Handy–Bessis bounds for the double well 0.1x⁶ + 10x⁴ − 5x²

A particle on the whole line has H = p² + V, with V = 0.1x⁶ + 10x⁴ − 5x² and ħ = 2m = 1. V has local minima of −0.623 at x ≈ ±0.499; a local maximum of 0 at x = 0. Bound the lowest level, E₀.

Bounds, including derived ones, are rounded outwards (lower ones down, upper ones up). Widths come from the printed numbers.

The lowest state has no node, so μₜ = ∫xᵗψ dx are the moments of a positive measure. For a test function h, (H − E)h = R with
  R = −h″ + (0.1x⁶ + 10x⁴ − 5x² − E)h.
At E = E₀, ∫Rψ dx = 0. Taking h = xᵗ for even t gives
  0.1μₜ₊₆ + 10μₜ₊₄ − 5μₜ₊₂ − Eμₜ − t(t − 1)μₜ₋₂ = 0
With μ₀ = 1, in terms of E, μ₂ and μ₄,
  μ₆ = 10E + 50μ₂ − 100μ₄
  μ₈ = 20 − 1000E − 5000μ₂ + 10Eμ₂ + 10050μ₄
  μ₁₀ = −2000 + 100500E + 502620μ₂ − 1000Eμ₂ − 1010000μ₄ + 10Eμ₄
  μ₁₂ = 201000 − 10100000E + 100E² − 50512000μ₂ + 101000Eμ₂ + 101502800μ₄ − 2000Eμ₄
  μ₁₄ = −20200000 + 1015030800E − 20000E² + 5076359000μ₂ − 10200000Eμ₂ + 100E²μ₂ − 10200836000μ₄ + 301000Eμ₄

Their Hankel matrix must be positive. For instance,
  μ₂μ₆ − μ₄² = 10Eμ₂ + 50μ₂² − 100μ₂μ₄ − μ₄² ≥ 0
  μ₄μ₈ − μ₆² = −100E² − 1000Eμ₂ + 20μ₄ + 1000Eμ₄ − 2500μ₂² + 5000μ₂μ₄ + 10Eμ₂μ₄ + 50μ₄² ≥ 0
Where that fails, some h has R > 0, which the integral above forbids at E₀. At E = 0.4,
  h = x⁴ − 5x² + 7
  h″ = 12x² − 10
  R = 0.1x¹⁰ + 9.5x⁸ − 54.3x⁶ + 94.6x⁴ − 45x² + 7.2
R is positive, with minimum 0.81 at x ≈ ±0.565. As h > 0 too, the local energy E + R/h exceeds E, and E₀ > 0.4 (Barta).
At E = 2.4,
  h = x⁶ − 10x⁴ + 34x² − 30
  h″ = 30x⁴ − 120x² + 68
  R = 0.1x¹² + 9x¹⁰ − 101.6x⁸ + 384.6x⁶ − 476x⁴ + 188.4x² + 4
R is positive, with minimum 4.0 at x = 0. Here h changes sign at x ≈ ±1.16. Kept only where h < 0, so that hR < 0, the test function is a trial state of energy below E, so E₀ < 2.4.
The table has the best bounds found as more moments are used, each with an exactly checked h. Diagonalization guides the search for E. The interval's width is relative to the first excitation energy, E₁ − E₀ ≈ 4.62.

moments up to | largest parity block | E₀ | width | seconds
x⁶ | 2 | ≥ −0.7 | — | 0.02
x⁸ | 3 | ≥ −0.7 | — | 0.03
x¹⁰ | 3 | ≥ 0.6 | — | 0.03
x¹² | 4 | [0.7, 2.1] | 0.30 | 0.03
x¹⁴ | 4 | [0.7, 1.66] | 0.21 | 0.04
x¹⁶ | 5 | [1.300, 1.66] | 0.078 | 0.04
x²⁰ | 6 | [1.330, 1.366] | 0.0078 | 0.05
x²⁴ | 7 | [1.343, 1.3518] | 0.0019 | 0.05
x²⁸ | 8 | [1.35015, 1.35074] | 1.3×10⁻⁴ | 0.05
x³² | 9 | [1.350387, 1.35054] | 3.3×10⁻⁵ | 0.07
x⁴⁰ | 11 | [1.3504147, 1.3504172] | 5.4×10⁻⁷ | 0.1

Any positive factor may multiply both the measure and the test function, which changes the recursion. With moments up to x¹⁶, and factors scaled to the diagonalized state's size:

factor | E₀ | width
exp(−0.5x²) | [1.308, 1.386] | 0.017
exp(−x²) | [1.29, 1.360] | 0.015
exp(−3x²) | [1.333, 1.3515] | 0.0040
exp(−0.4x⁴) | ≤ 1.45 | —
exp(−x⁴) | ≤ 1.362 | —
exp(−3x⁴) | ≤ 1.73 | —

With the factor exp(−3x²),
  R = −h″ + 12xh′ + (0.1x⁶ + 10x⁴ − 41x² + 6 − E)h
  0.1μₜ₊₆ + 10μₜ₊₄ − 41μₜ₊₂ + [6(2t + 1) − E]μₜ − t(t − 1)μₜ₋₂ = 0
At E = 1.325,
  h = x⁶ + 2.2x⁴ + 2.38x² + 1.02
  h′ = 6x⁵ + 8.8x³ + 4.76x
  h″ = 30x⁴ + 26.4x² + 4.76
  R = 0.1x¹² + 10.22x¹⁰ − 18.762x⁸ + 10.377x⁶ − 1.495x⁴ + 0.0265x² + 0.0085
R is positive, with minimum 0.0044 at x ≈ ±0.349. Also h > 0, so E₀ > 1.325.
At E = 1.42,
  h = x⁸ − 3x⁶ − 5x⁴ − 5.8x² − 2.52
  h′ = 8x⁷ − 18x⁵ − 20x³ − 11.6x
  h″ = 56x⁶ − 90x⁴ − 60x² − 11.6
  R = 0.1x¹⁴ + 9.7x¹² − 71.5x¹⁰ + 173x⁸ − 138.992x⁶ + 39.7x⁴ − 2.444x² + 0.0584
R is positive, with minimum 0.016 at x ≈ ±0.195. Here h changes sign at x ≈ ±2.11, so E₀ < 1.42.

moments up to | E₀ with this factor | width | seconds
x⁶ | ≥ −35.3 | — | 0.02
x⁸ | [−13.4, 6.3] | 4.3 | 0.02
x¹⁰ | [0.2, 2.9] | 0.58 | 0.03
x¹² | [1.332, 1.74] | 0.088 | 0.03
x¹⁴ | [1.332, 1.41] | 0.017 | 0.03
x¹⁶ | [1.333, 1.3515] | 0.0040 | 0.03
x²⁰ | [1.35035, 1.3512] | 1.8×10⁻⁴ | 0.04
x²⁴ | [1.350380, 1.3504195] | 8.5×10⁻⁶ | 0.04
x²⁸ | [1.35041654, 1.3504185] | 4.2×10⁻⁷ | 0.06
x³² | [1.35041655, 1.35041665] | 2.2×10⁻⁸ | 0.08

Perturbation theory about the oscillator 4x², whose lowest state is exp(−x²), multiplies that state by 1 + h₁ + h₂ + …, with
  h₁ = (675x² − 2430x⁴ − 16x⁶)/3840
  h₂ = (91957275x² + 62064225x⁴ + 24231420x⁶ + 30006180x⁸ + 391104x¹⁰ + 1280x¹²)/147456000
Its partial sums, of the terms as rounded, compare with the best bounds on E₀ as follows.

order | energy term | sum | (sum − nearer bound)/(E₁ − E₀)
0 and 1 | 211/128 ≈ 1.648 | 1.648 | 0.064
2 | ≈ −1.247 | 0.401 | −0.21
3 | ≈ 6.106 | 6.507 | 1.1
4 | ≈ −43.870 | −37.363 | −8.4
5 | ≈ 410.399 | 373.036 | 80

Let E* be the lowest level for odd states. With test functions x exp(−3x²) h,
  R = −h″ + (12x − 2x⁻¹)h′ + (0.1x⁶ + 10x⁴ − 41x² + 18 − E)h
  0.1μₜ₊₆ + 10μₜ₊₄ − 41μₜ₊₂ + [6(2t + 3) − E]μₜ − t(t + 1)μₜ₋₂ = 0
  μ₆ = −180 + 10E + 410μ₂ − 100μ₄
  μ₈ = 18060 − 1000E − 41420μ₂ + 10Eμ₂ + 10410μ₄
  μ₁₀ = −1879800 + 104100E + 4310300μ₂ − 1000Eμ₂ − 1082660μ₄ + 10Eμ₄
At E = 5.83,
  h = x⁶ + 4x⁴ + 4.7x² + 2.37
  h′ = 6x⁵ + 16x³ + 9.4x
  h″ = 30x⁴ + 48x² + 9.4
  R = 0.1x¹² + 10.4x¹⁰ − 0.53x⁸ − 32.593x⁶ + 29.68x⁴ − 7.171x² + 0.6429
R is positive, with minimum 0.12 at x ≈ ±0.407. Also h > 0, so E* > 5.83.
At E = 6.04,
  h = x⁸ − 3x⁶ − 4.6x⁴ − 7x² − 3.38
  h′ = 8x⁷ − 18x⁵ − 18.4x³ − 14x
  h″ = 56x⁶ − 90x⁴ − 55.2x² − 14
  R = 0.1x¹⁴ + 9.7x¹² − 71.46x¹⁰ + 184.26x⁸ − 205.618x⁶ + 103.384x⁴ − 21.14x² + 1.5752
R is positive, with minimum 0.10 at x ≈ ±0.424. Here h changes sign at x ≈ ±2.11, so E* < 6.04.
Moments up to x³² put E* in [5.96796043, 5.96796070], and E* − E₀ in [4.61754378, 4.61754415].